XY network of seven spins with a mode that reaches two spins

With Pauli matrices X, Y, Z, and no cut-off on the quanta, whose energy is the unit,
H = h + a†a + gV(a + a†), g = 0.4,
h = 0.25(Z₁ + Z₂ + Z₃ + Z₄ + Z₅ + Z₆ + Z₇) − 0.25(X₁X₂ + Y₁Y₂ + X₂X₃ + Y₂Y₃ + X₃X₄ + Y₃Y₄ + X₃X₆ + Y₃Y₆ + X₃X₇ + Y₃Y₇ + X₄X₅ + Y₄Y₅ + X₄X₆ + Y₄Y₆ + X₅X₆ + Y₅Y₆),
V = Z₅ + Z₆.
Enclose the lowest energy E.

Bounds are rounded outwards (lower ones down, upper ones up). Gaps come from the printed numbers.

h has the lowest level −2.870. With |A|² = A†A, dropping |a + gV|² leaves h − 0.16V² ≥ −3.197, where
V² = 2 + 2Z₅Z₆.
The bound ignores the commutators
C = [h, V] = 0.5i(X₃Y₆ − Y₃X₆ + X₄Y₅ − Y₄X₅ + X₄Y₆ − Y₄X₆),
D = [V, C] = X₃X₆ + Y₃Y₆ + X₄X₅ + Y₄Y₅ + X₄X₆ + Y₄Y₆,
C†C = 1.5 + 0.5(X₃X₄ + Y₃Y₄ − Z₃Z₆ − Z₄Z₅ − Z₄Z₆ + X₅X₆ + Y₅Y₆) + 0.5(X₃X₄Y₅Y₆ − X₃Y₄X₅Y₆ − Y₃X₄Y₅X₆ + Y₃Y₄X₅X₆).

Eigenstates have ⟨[H, Va]⟩ = ⟨(C − V)a − gV²⟩ = 0. Adding cg times this and its adjoint turns the square into |a + g(1 − c)V − gcC|², and leaves h − g²[(1 + c²)V² − c(1 − c)D + c²C†C]. Its lowest level, a lower bound on E for any c, is at least −3.161 at c = 0.1, −3.153 at 0.15, −3.152 at 0.2, −3.157 at 0.25 and −3.170 at 0.3 (near the best of eleven values tried, 60 ms in all). For c = 0.2 the operator is
h − 0.1664V² + 0.0256D − 0.0064C†C = −0.3424 + 0.25(Z₁ + Z₂ + Z₃ + Z₄ + Z₅ + Z₆ + Z₇) − 0.25(X₁X₂ + Y₁Y₂ + X₂X₃ + Y₂Y₃ + X₃X₇ + Y₃Y₇) − 0.2532(X₃X₄ + Y₃Y₄ + X₅X₆ + Y₅Y₆) − 0.2244(X₃X₆ + Y₃Y₆ + X₄X₅ + Y₄Y₅ + X₄X₆ + Y₄Y₆) + 0.0032(Z₃Z₆ + Z₄Z₅ + Z₄Z₆) − 0.3328Z₅Z₆ − 0.0032(X₃X₄Y₅Y₆ − X₃Y₄X₅Y₆ − Y₃X₄Y₅X₆ + Y₃Y₄X₅X₆).

The adiabatic bound works with the coordinate q = (a + a†)/2 instead. The zero-point energy of an oscillator of frequency κ gives a†a ≥ (1 − κ²)q² − (1 − κ)/2, and what is left can be minimized at each q. The lowest level of h + 0.8qV is concave in q, so it lies above its chords, and its slope is at most 1.6 in size. At q = −1, −0.8, …, 1 it is at least −3.25, −3.039, −2.875, −2.77, −2.79, −2.871, −3.002, −3.183, −3.405, −3.656, −3.926. With κ = 0.4 the worst piece is −2.652 − 1.255q + 0.84q² − 0.3, at q ≈ 0.747, so E ≥ −3.421. A finer and wider grid gives −3.418 at κ = 0.4, and a coherent state at q = 0.6 gives E ≤ −3.044.

Ritz gives −3.031 with 1 quantum, −3.086 with 2 and −3.10437 with 4. From below, E ≥ x if every 128×128 pivot Fₙ = h + n − x − (n + 1)g²VFₙ₊₁⁻¹V is positive, where a completed square shows Fₙ ≥ n/2 for large n. With that and Ritz at 15 quanta, E is in [−3.1048593, −3.1048592] (0.3 s). Relative to the shift from h's level (≈ 0.235) the gaps are 39% (square), 20% (commutator) and 133% (adiabatic).

uncertified means | h | V² | D | C†C
lowest level at c = 0 | −2.79 | 2.51 | 3.16 | 2.63
at c = 0.2 | −2.77 | 2.65 | 3.01 | 2.57
Ritz state, with ⟨a†a⟩ ≈ 0.31 | −2.72 | 2.69 | 2.80 | 2.60

As g varies, with the lower bounds on the left:
g | square | commutator (c) | adiabatic (κ) | E | coherent state
0.1 | −2.887 | −2.883 (0.2) | −2.949 (0.92) | [−2.880, −2.879] | −2.874
0.2 | −2.938 | −2.924 (0.2) | −3.058 (0.8) | [−2.912, −2.911] | −2.891
0.3 | −3.036 | −3.005 (0.2) | −3.206 (0.6) | [−2.978, −2.977] | −2.931
0.4 | −3.197 | −3.152 (0.2) | −3.418 (0.4) | [−3.105, −3.104] | −3.044
0.6 | −3.795 | −3.754 (0.1) | −4.163 (0.15) | [−3.720, −3.719] | −3.706
0.8 | −4.836 | −4.820 (0.05) | −5.264 (0.1) | [−4.793, −4.792] | −4.787